A local average in the two-species Widom–Rowlinson gas on the prismatic pentagonal lattice

The infinite prismatic pentagonal lattice has sites A, B and C in each cell (x,y). The bonds are A–B, A–B(−1,0), A–C(0,−1), B–C, C–C(1,0) and their translates, where a bare letter means cell 0. Each site is empty (0, with n = 0) or holds a particle a or b (n = 1). cᵢⱼ is 1 for two particles of different species and otherwise 0. The Boltzmann weight has a factor (1 − cᵢⱼ) for each bond and (1/5)^nᵢ for each site. Bound ⟨nᵢ⟩ on site A, averaged over the lattice's symmetries, in any periodic Gibbs state.

Bounds are rounded outwards (lower ones down, upper ones up), and the gaps between them come from the printed numbers.

Averaging over lattice symmetries and permuting the species keeps a state Gibbs. In a Gibbs state any finite set of free sites has Boltzmann probabilities given its boundary (the Dobrushin–Lanford–Ruelle equations), but the boundary's distribution is unknown. So any quantity's average lies between its least and greatest conditional mean, and terms that average to zero by symmetry may be added to it first. The tables give these conditional means, with one boundary state for each distinct row of means, and in each ⟨X⟩ is the wanted average. Boundary states that break an exclusion, or leave the free sites no allowed state, cannot occur and are left out.

Let site 0 = A be free, with the boundary 1 = B, 2 = B(−1,0), 3 = C(0,−1). Take X = n₀ and Y = (n₁ + n₂)/2. By symmetry ⟨X⟩ = ⟨Y⟩.
boundary | odds 0:a:b | X | Y | X − (1/4)(X − Y) | X − (2/19)(X − Y)
000 | 5:1:1 | 2/7 | 0 | 0.214 | 34/133
00a | 5:1:0 | 1/6 | 0 | 1/8 | 0.149
0a0 | 5:1:0 | 1/6 | 1/2 | 0.250 | 0.202
0ab | 1:0:0 | 0 | 1/2 | 1/8 | 0.053
aa0 | 5:1:0 | 1/6 | 1 | 0.375 | 0.254
aab | 1:0:0 | 0 | 1 | 0.250 | 0.105
X − (1/4)(X − Y) is least at 00a and 0ab, so ⟨X⟩ ≥ 1/8. X − (2/19)(X − Y) is greatest at 000, so ⟨X⟩ ≤ 34/133.

Let sites 0 = C(0,−1) and 1 = A be free, with the boundary 2 = B(0,−1), 3 = C(1,−1), 4 = C(−1,−1), 5 = B, 6 = B(−1,0). Take X = n₁, Y = (n₅ + n₆)/2, V = n₀ and W = (n₃ + n₄)/2. By symmetry ⟨X⟩ = ⟨Y⟩ and ⟨V⟩ = ⟨W⟩.
boundary | odds 00:0a:0b:a0:aa:b0:bb | X | Y | V | W | X − (10/47)(X − Y) + (1/107)(V − W) | X − (8/87)(X − Y) + (1/41)(V − W)
00000 | 25:5:5:5:1:5:1 | 12/47 | 0 | 12/47 | 0 | 0.2034 | 0.238
0000a | 25:5:0:5:1:5:0 | 6/41 | 1/2 | 11/41 | 0 | 0.224 | 0.185
000aa | 25:5:0:5:1:5:0 | 6/41 | 1 | 11/41 | 0 | 0.330 | 0.231
000ab | 5:0:0:1:0:1:0 | 0 | 1 | 2/7 | 0 | 0.215 | 0.099
00a00 | 25:5:5:5:1:0:0 | 11/41 | 0 | 6/41 | 1/2 | 0.208 | 0.235
00a0a | 25:5:0:5:1:0:0 | 1/6 | 1/2 | 1/6 | 1/2 | 0.234 | 0.189
00a0b | 5:0:1:1:0:0:0 | 1/7 | 1/2 | 1/7 | 1/2 | 0.216 | 0.167
00aaa | 25:5:0:5:1:0:0 | 1/6 | 1 | 1/6 | 1/2 | 0.341 | 0.235
00aab | 5:0:0:1:0:0:0 | 0 | 1 | 1/6 | 1/2 | 0.210 | 0.084
00abb | 5:0:1:1:0:0:0 | 1/7 | 1 | 1/7 | 1/2 | 0.322 | 0.213
0aa00 | 25:5:5:5:1:0:0 | 11/41 | 0 | 6/41 | 1 | 0.2032 | 0.223
0aa0a | 25:5:0:5:1:0:0 | 1/6 | 1/2 | 1/6 | 1 | 0.230 | 0.177
0aa0b | 5:0:1:1:0:0:0 | 1/7 | 1/2 | 1/7 | 1 | 0.211 | 0.155
0aaaa | 25:5:0:5:1:0:0 | 1/6 | 1 | 1/6 | 1 | 0.336 | 0.223
0aaab | 5:0:0:1:0:0:0 | 0 | 1 | 1/6 | 1 | 0.205 | 0.072
0aabb | 5:0:1:1:0:0:0 | 1/7 | 1 | 1/7 | 1 | 0.317 | 0.201
0ab00 | 5:1:1:0:0:0:0 | 2/7 | 0 | 0 | 1 | 0.216 | 0.235
0ab0a | 5:1:0:0:0:0:0 | 1/6 | 1/2 | 0 | 1 | 0.228 | 0.173
0abaa | 5:1:0:0:0:0:0 | 1/6 | 1 | 0 | 1 | 0.335 | 0.219
0abab | 1:0:0:0:0:0:0 | 0 | 1 | 0 | 1 | 0.2034 | 0.068
a0000 | 25:5:5:5:1:0:0 | 11/41 | 0 | 6/41 | 0 | 0.213 | 0.247
a000a | 25:5:0:5:1:0:0 | 1/6 | 1/2 | 1/6 | 0 | 0.239 | 0.201
a000b | 5:0:1:1:0:0:0 | 1/7 | 1/2 | 1/7 | 0 | 0.220 | 0.179
a00aa | 25:5:0:5:1:0:0 | 1/6 | 1 | 1/6 | 0 | 0.346 | 0.2474
a00ab | 5:0:0:1:0:0:0 | 0 | 1 | 1/6 | 0 | 0.214 | 0.096
a00bb | 5:0:1:1:0:0:0 | 1/7 | 1 | 1/7 | 0 | 0.327 | 0.225
a0b00 | 5:1:1:0:0:0:0 | 2/7 | 0 | 0 | 1/2 | 0.220 | 0.247
a0b0a | 5:1:0:0:0:0:0 | 1/6 | 1/2 | 0 | 1/2 | 0.233 | 0.185
a0baa | 5:1:0:0:0:0:0 | 1/6 | 1 | 0 | 1/2 | 0.339 | 0.231
a0bab | 1:0:0:0:0:0:0 | 0 | 1 | 0 | 1/2 | 0.208 | 0.080
X − (10/47)(X − Y) + (1/107)(V − W) is least at 0aa00, so ⟨X⟩ ≥ 0.2032. X − (8/87)(X − Y) + (1/41)(V − W) is greatest at a00aa, so ⟨X⟩ ≤ 0.2474.

Let sites 0 = B(−1,0) and 1 = A be free, with the boundary 2 = A(−1,0), 3 = C(−1,0), 4 = B, 5 = C(0,−1). Take X = (n₀ + n₁)/2 and Y = (n₂ + n₄)/2. By symmetry ⟨X⟩ = ⟨Y⟩.
boundary | odds 00:0a:0b:a0:aa:b0:bb | X | Y | X − (1/8)(X − Y) | X − (3/37)(X − Y)
0000 | 25:5:5:5:1:5:1 | 12/47 | 0 | 0.223 | 408/1739
000a | 25:5:0:5:1:5:0 | 17/82 | 0 | 0.181 | 0.191
00a0 | 25:5:0:5:1:5:0 | 17/82 | 1/2 | 0.244 | 0.231
00ab | 5:0:0:1:0:1:0 | 1/7 | 1/2 | 0.188 | 0.172
0a0a | 25:5:0:5:1:0:0 | 1/6 | 0 | 0.146 | 0.153
0a0b | 5:0:1:1:0:0:0 | 1/7 | 0 | 1/8 | 0.131
0aa0 | 25:5:0:5:1:0:0 | 1/6 | 1/2 | 0.208 | 0.194
0aab | 5:0:0:1:0:0:0 | 1/12 | 1/2 | 0.135 | 0.117
a0a0 | 25:5:0:5:1:0:0 | 1/6 | 1 | 0.271 | 0.234
a0ab | 5:0:0:1:0:0:0 | 1/12 | 1 | 0.198 | 0.158
a0b0 | 5:0:1:1:0:0:0 | 1/7 | 1 | 0.250 | 0.212
abab | 1:0:0:0:0:0:0 | 0 | 1 | 1/8 | 0.081
X − (1/8)(X − Y) is least at 0a0b and abab, so ⟨X⟩ ≥ 1/8. X − (3/37)(X − Y) is greatest at 0000, so ⟨X⟩ ≤ 408/1739.

Using every such identity gives a linear program for the boundary states' probabilities. Each row below adds one set of free sites, which replaces any that it contains. Gaps are relative to |⟨nᵢ⟩|, which is 0.217 at the last row's midpoint.
region added | unknowns | ⟨nᵢ⟩ ≥ | ⟨nᵢ⟩ ≤ | gap | time
each single site | 30 | 0.197 | 0.256 | 27% | 0.02 s
B(−1,0), A | 45 | 0.204 | 0.222 | 8.3% | 0.01 s
C(0,−1), A | 95 | 0.209 | 0.221 | 5.5% | 0.02 s
C, C(1,0) | 211 | 0.209 | 0.221 | 5.5% | 0.05 s
A, B, A(1,0) | 241 | 0.2137 | 0.2185 | 2.2% | 0.06 s
B(0,−1), C(0,−1), A | 287 | 0.2143 | 0.2185 | 1.9% | 0.07 s
B(−1,0), A, B, A(1,0) | 353 | 0.2158 | 0.2173 | 0.69% | 0.1 s
A, B, A(1,0), B(1,0), A(2,0) | 518 | 0.2159 | 0.2173 | 0.65% | 0.6 s
C(1,−1), A, B, A(1,0), B(1,0), A(2,0) | 680 | 0.2160 | 0.2172 | 0.55% | 2 s

In row 7, the range is [0.1249, 0.2554] from one region and its own symmetries alone, [0.2095, 0.2206] with identities between single sites and [0.2157, 0.2174] with those between pairs. With the weight (1/5)^(nᵢ) changed to w^(nᵢ), row 7 gives [0.1018, 0.1019] at w = 1/15, [0.1606, 0.1611] at w = 1/8, [0.2835, 0.2889] at w = 1/3 and [0.3398, 0.3536] at w = 1/2.